A moment hierarchy for spins 1 on a polyhedron of 8 triangles and 8 quadrilaterals

All 14 sites have spin s = 1. H = Σ J Sᵢ·Sⱼ over 28 bonds:
J = 1 on the path 1–2–…–14, 1–3, 1–13, 2–4, 2–14, 3–11, 5–11, 5–14, 6–11, 6–14, 7–10, 8–10, 8–14, 9–12, 11–13, 12–14
It has 4,782,969 states and 8 site symmetries. Enclose its ground-state energy E₀.

Bounds are rounded outwards (lower ones down, upper ones up). Gaps and percentages come from the printed bounds.

Luttinger–Tisza. As a matrix, J + diag(μ) ⪰ 0 for μ = 3 on {1,4,7,9}, 2 on {2,3,5,6,8,10,12,13} and 6 on {11,14}. Then H + ½Σ μSᵢ² is a sum of squares, and E₀ ≥ −½Σ μ s(s+1) = −½(4×3×2 + 8×2×2 + 2×6×2) ≥ −40.000. With s² instead, unentangled states have ⟨H⟩ ≥ −20.000.

Or split H into solvable pieces and their symmetry images, and add up the minima. S(A) sums the spins on the sites A:
  S₁₁·S(3,5,6,10,12,13) ≥ −1×(6 + 1) = −7; likewise S₁₄·S(2,5,6,8,12,13)
  0.5 S₁·S(2,3,13) ≥ −0.5×1×(3 + 1) = −2; likewise S₄·S(2,3,5), S₇·S(6,8,10) and S₉·S(8,10,12)
  0.25 S(1,2,3)² ≥ 0; likewise S(2,3,4)², S(7,8,10)² and S(8,9,10)²
  0.5 S₅·S(4,6) ≥ −0.5×1×(2 + 1) = −1.5; likewise S₆·S(5,7), S₁₂·S(9,13) and S₁₃·S(1,12)
Pairs in several pieces get their full J: 2×0.5 = 1 on 1–2, 1–13, 2–3, 5–6 (and pairs equivalent by symmetry). Subtract the squares' s(s+1) terms, 3×2 = 6. So E₀ ≥ −2×7 − 4×2 − 4×1.5 − 6 = −34. Luttinger–Tisza's optimum would make S₁₁·S(3,5,6,10,12,13) ≈ −12.0, below its minimum.

From above, couple spins of sizes a and b to c (a ⊗ b → c), step by step. In a coupled state Sᵢ acts as gᵢS(A) (projection theorem), with g = 1 at first. Joining A to B adds the energy K times the product S(A)·S(B), where K = Σ J gᵢgⱼ over the bonds between them:
  Align S(2,3,13) to 3: g = 1/3, inner bonds 1×1 = 1.
  Align S(6,8,10) to 3: g = 1/3, inner bonds 1×1 = 1.
  Align S(11,14) to 2: g = 1/2.
  S₁ with S(2,3,13), 1 ⊗ 3 → 2: product (6 − 2 − 12)/2 = −4, K = 3×1×(1/3) = 1, energy −4; g scales by (2 − 4)/6 = −1/3 and 4/3.
  S(1,2,3,13) with S₅, 2 ⊗ 1 → 3: product (12 − 6 − 2)/2 = 2, K = 0, energy 0; g scales by (6 + 2)/12 = 2/3 and 1/3.
  S(6,8,10) with S₇, 3 ⊗ 1 → 2: product (6 − 12 − 2)/2 = −4, K = 3×1×(1/3) = 1, energy −4; g scales by (12 − 4)/6 = 4/3 and −1/3.
  S(1,2,3,5,13) with S₄, 3 ⊗ 1 → 2: product (6 − 12 − 2)/2 = −4, K = 2×1×(8/27) + 1×(1/3) = 25/27, energy −100/27; g scales by (12 − 4)/6 = 4/3 and −1/3.
  S(6,7,8,10) with S₁₂, 2 ⊗ 1 → 3: product (12 − 6 − 2)/2 = 2, K = 0, energy 0; g scales by (6 + 2)/12 = 2/3 and 1/3.
  S(6,7,8,10,12) with S₉, 3 ⊗ 1 → 2: product (6 − 12 − 2)/2 = −4, K = 2×1×(8/27) + 1×(1/3) = 25/27, energy −100/27; g scales by (12 − 4)/6 = 4/3 and −1/3.
  S(1…5,13) with S(6…10,12), 2 ⊗ 2 → 4: product (20 − 6 − 6)/2 = 4, K = 2×1×(32/81)×(4/9) = 256/729, energy 1024/729; g scales by 1/2 and 1/2.
  S(1…10,12,13) with S(11,14), 4 ⊗ 2 → 2: product (6 − 20 − 6)/2 = −10, K = 8×1×(16/81)×(1/2) + 4×1×(2/9)×(1/2) = 100/81, energy −1000/81.
So E₀ ≤ 2×1 − 2×4 − 2×100/27 + 1024/729 − 1000/81 < −24.348, with S = 2.

Matrix-product states of spin 2 keeping 10, 30, 100 and 300 multiplets (6 s) certify E₀ ≤ −25.157, −25.241, −25.245 and −25.245. From below, minimize ⟨H⟩ over moments that obey ⟨O†O⟩ ≥ 0 for O in a growing span of operators, and two commutator conditions that any ground state meets. Quadratics are Sᵢ·Sⱼ, Sᵢ×Sⱼ and the symmetric traceless tensors SᵢᵃSⱼᵇ (also with i = j). Gaps are relative to the best trial energy, −25.245:
  the identity and the 14 spins, which is Luttinger–Tisza with the best μ (22 moments, <0.1 s): E₀ ≥ −40.000, gap 58%
  + quadratics on the 28 bonds (242 moments, 0.2 s): E₀ ≥ −26.256, gap 4.0%
  + quadratics on 69 pairs within distance 2 (611 moments, 0.7 s): E₀ ≥ −25.523, gap 1.1%
  + quadratics on all 91 pairs (683 moments, 1 s): E₀ ≥ −25.457, gap 0.84%
  + ⟨[H, Sᵢ·Sⱼ×Sₖ]⟩ = 0 (683 moments, 1 s): E₀ ≥ −25.437, gap 0.76%
  + ⟨[O†, [H, O]]⟩ ≥ 0 (683 moments, 4 s): E₀ ≥ −25.408, gap 0.65%
  + Sᵢ(Sⱼ·Sₖ) and Sᵢ·Sⱼ×Sₖ on connected sites (4262 moments, 49 s): E₀ ≥ −25.270, gap 0.099%
So −1.8050 ≤ E₀/14 ≤ −1.8032. Entanglement gains at least −20 + 25.245 = 5.245, and the enclosure's width, 0.025, is 0.48% of that.

The quadratics gain 14.543 in reaching −25.457. That bound falls to −26.642 (8% of the gain lost) without Sᵢ·Sⱼ, falls to −31.160 (39% of the gain lost) without Sᵢ×Sⱼ and falls to −25.461 (under 1% of the gain lost) without the tensors.

Uncertified mean ⟨Sᵢ·Sⱼ⟩ in the last relaxation (trial state in brackets), for 36 of the 91 pairs:
  distance 1: −1.254 (−1.255) on 8 pairs like 1–2, −1.375 (−1.374) on 4 pairs like 1–13, 0.952 (0.958) on 2 pairs like 2–3, −1.122 (−1.120) on 4 pairs like 2–14, 0.778 (0.798) on 2 pairs like 5–6, −1.088 (−1.093) on 8 pairs like 5–11
  distance 2: 0.902 (0.902) on 2 pairs like 1–4
  distance 3: −0.890 (−0.894) on 4 pairs like 1–5
  distance 4: 0.636 (0.643) on 2 pairs like 1–7
The pieces' gap of 35% arises as the trial state's unrounded correlations give S₁₁·S(3,5,6,10,12,13) ≈ −6.61 against −7, 0.5 S₁·S(2,3,13) ≈ −1.94 against −2, 0.25 S(1,2,3)² ≈ 0.72 against 0 and 0.5 S₅·S(4,6) ≈ −0.3 against −1.5.

With ⟨H⟩ at most the trial energy, quadratics and commutators certify that in any ground state ⟨Sᵢ·Sⱼ⟩, averaged over the 2 pairs like 2–3, is in [0.258, 0.976], out of [−2, 1]. Likewise 2.1 ≤ S(S+1) ≤ 6.8, so the total spin is 2.